Casimir bounds for a Heisenberg magnet on two triangles that share a side

Site i has spin sᵢ and spin vector Sᵢ (ħ = 1). Enclose the lowest eigenvalue E₀ of
  (a) H = −S₁·S₂ − S₁·S₃ − S₂·S₃ + S₂·S₄ + S₃·S₄, with all spins 3/2
  (b) H = S₁·S₂ + S₁·S₃ + S₂·S₃ + S₂·S₄ + S₃·S₄, with all spins 1/2
  (c) H = 3S₁·S₂ + 3S₁·S₃ + 2S₂·S₃ + 3S₂·S₄ + 3S₃·S₄, with all spins 1/2
  (d) H = S₁·S₂ + 3S₁·S₃ + S₂·S₃ + 3S₂·S₄ + S₃·S₄, with spin 3/2 on sites 1 and 4; 2 on sites 2 and 3

(a) Giving each term its own lowest eigenvalue, E₀ ≥ −57/4. Larger blocks can do better, and the addition of angular momenta solves some of them.

If the spins of two groups of sites add up to p ≥ q, the scalar product of their spin vectors is at least −q(p + 1). Allowing stars (a site with some of its neighbours), write H as the sum of the left sides in
  −S₁·S₂ ≥ −9/4
  −S₁·S₃ ≥ −9/4
  −S₂·S₃ ≥ −9/4
  S₄·(S₂ + S₃) ≥ −(3/2)·4 = −6
So E₀ ≥ −51/4 = −12.75. Allowing fully connected groups gains nothing. Allowing bipartite blocks (two groups with every bond between them) gains nothing.

For an upper bound, take the state with
  S₁ + S₂ + S₃ (spin 9/2) and S₄ coupled to spin 3 up, with scalar product −33/4 and ⟨S₁ᶻ⟩ = ⟨S₂ᶻ⟩ = ⟨S₃ᶻ⟩ = 11/8, ⟨S₄ᶻ⟩ = −9/8
In a group of sites at its largest spin p, Sᵢ acts as sᵢ/p times the group's spin, and an inner bond gives sᵢsⱼ. The moments follow from a rule: if spins p and q are coupled to total spin S with Sᶻ = S, the first has the mean z component [S(S+1) + p(p+1) − q(q+1)]/(2S + 2). This gives ⟨H⟩ = −9/4 − 9/4 − 9/4 − 11/4 − 11/4 = −49/4 = −12.25.

Hence −12.75 ≤ E₀ ≤ −12.25, a gap of 4.1% of the trial energy's depth below the spectrum's mean (at 0). Numerically (uncertified) E₀ ≈ −12.4271, so the lower bound has 65% of the slack.

(b) Term by term, E₀ ≥ −15/4.

Allowing stars, write H as the sum of the left sides in
  S₂·(S₁ + S₄) ≥ −(1/2)·2 = −1
  S₃·(S₁ + S₂ + S₄) ≥ −(1/2)·(5/2) = −5/4
So E₀ ≥ −9/4 = −2.25.

Over all pairs of a group with total spin S, Σ Sᵢ·Sⱼ = [S(S+1) − Σ sᵢ(sᵢ+1)]/2. Allowing fully connected groups, write H as the sum of the left sides in
  S₄·(S₂ + S₃) ≥ −1
  S₁·S₂ + S₁·S₃ + S₂·S₃ ≥ (3/4 − 3·(3/4))/2 = −3/4
So E₀ ≥ −7/4 = −1.75.

For an upper bound, take the state with
  S₁ + S₄ (spin 1) and S₂ + S₃ (spin 1) coupled to spin 0, with scalar product −2
This gives ⟨H⟩ = −1/2 − 1/2 + 1/4 − 1/2 − 1/2 = −7/4 = −1.75. The bounds meet, so E₀ = −7/4 = −1.75.

(c) Term by term, E₀ ≥ −21/2.

Allowing stars, write H as the sum of the left sides in
  3S₂·(S₁ + S₄) ≥ −3·(1/2)·2 = −3
  S₃·(S₁ + S₄) ≥ −1
  2S₃·(S₁ + S₂ + S₄) ≥ −2·(1/2)·(5/2) = −5/2
The shared terms add up: 1 + 2 = 3 for S₁·S₃, S₃·S₄. So E₀ ≥ −13/2 = −6.5.

Allowing fully connected groups, write H as the sum of the left sides in
  S₂·(S₁ + S₄) ≥ −1
  S₃·(S₁ + S₄) ≥ −1
  2S₄·(S₂ + S₃) ≥ −2·(1/2)·2 = −2
  2[S₁·S₂ + S₁·S₃ + S₂·S₃] ≥ 2(3/4 − 3·(3/4))/2 = −3/2
Here 1 + 2 = 3 for S₁·S₂, S₂·S₄, S₁·S₃, S₃·S₄. So E₀ ≥ −11/2 = −5.5.

For an upper bound, take the state with
  S₁ + S₄ (spin 1) and S₂ + S₃ (spin 1) coupled to spin 0, with scalar product −2
This gives ⟨H⟩ = 3·(−1/2) + 3·(−1/2) + 2·(1/4) + 3·(−1/2) + 3·(−1/2) = −11/2 = −5.5. The bounds meet, so E₀ = −11/2 = −5.5.

(d) Term by term, E₀ ≥ −42.

Allowing stars, write H as the sum of the left sides in
  3S₁·S₃ ≥ −3·(3/2)·3 = −27/2
  S₂·S₄ ≥ −(3/2)·3 = −9/2
  S₂·(S₁ + S₃ + S₄) ≥ −2·6 = −12
  S₄·(S₂ + S₃) ≥ −(3/2)·5 = −15/2
Here 1 + 1 + 1 = 3 for S₂·S₄. So E₀ ≥ −75/2 = −37.5.

Allowing fully connected groups, write H as the sum of the left sides in
  2S₁·S₃ ≥ −2·(3/2)·3 = −9
  2S₂·S₄ ≥ −9
  S₄·(S₂ + S₃) ≥ −15/2
  S₁·S₂ + S₁·S₃ + S₂·S₃ ≥ (3/4 − 15/4 − 2·6)/2 = −15/2
Here 2 + 1 = 3 for S₁·S₃, S₂·S₄. So E₀ ≥ −33. Allowing bipartite blocks gains nothing.

For an upper bound, take the state with
  S₁ and S₃ coupled to spin 1/2 up, with scalar product −9/2 and ⟨S₁ᶻ⟩ = −1/2, ⟨S₃ᶻ⟩ = 1
  S₄ and S₂ coupled to spin 1/2 up, with scalar product −9/2 and ⟨S₂ᶻ⟩ = 1, ⟨S₄ᶻ⟩ = −1/2
A bond between separate factors of the state gives ⟨Sᵢᶻ⟩⟨Sⱼᶻ⟩. This gives ⟨H⟩ = −1/2 + 3·(−9/2) + 1 + 3·(−9/2) − 1/2 = −27.

Hence −33 ≤ E₀ ≤ −27, a gap of 22% of the trial energy's depth below the spectrum's mean (at 0). Numerically E₀ ≈ −27.7813, so the lower bound has 87% of the slack.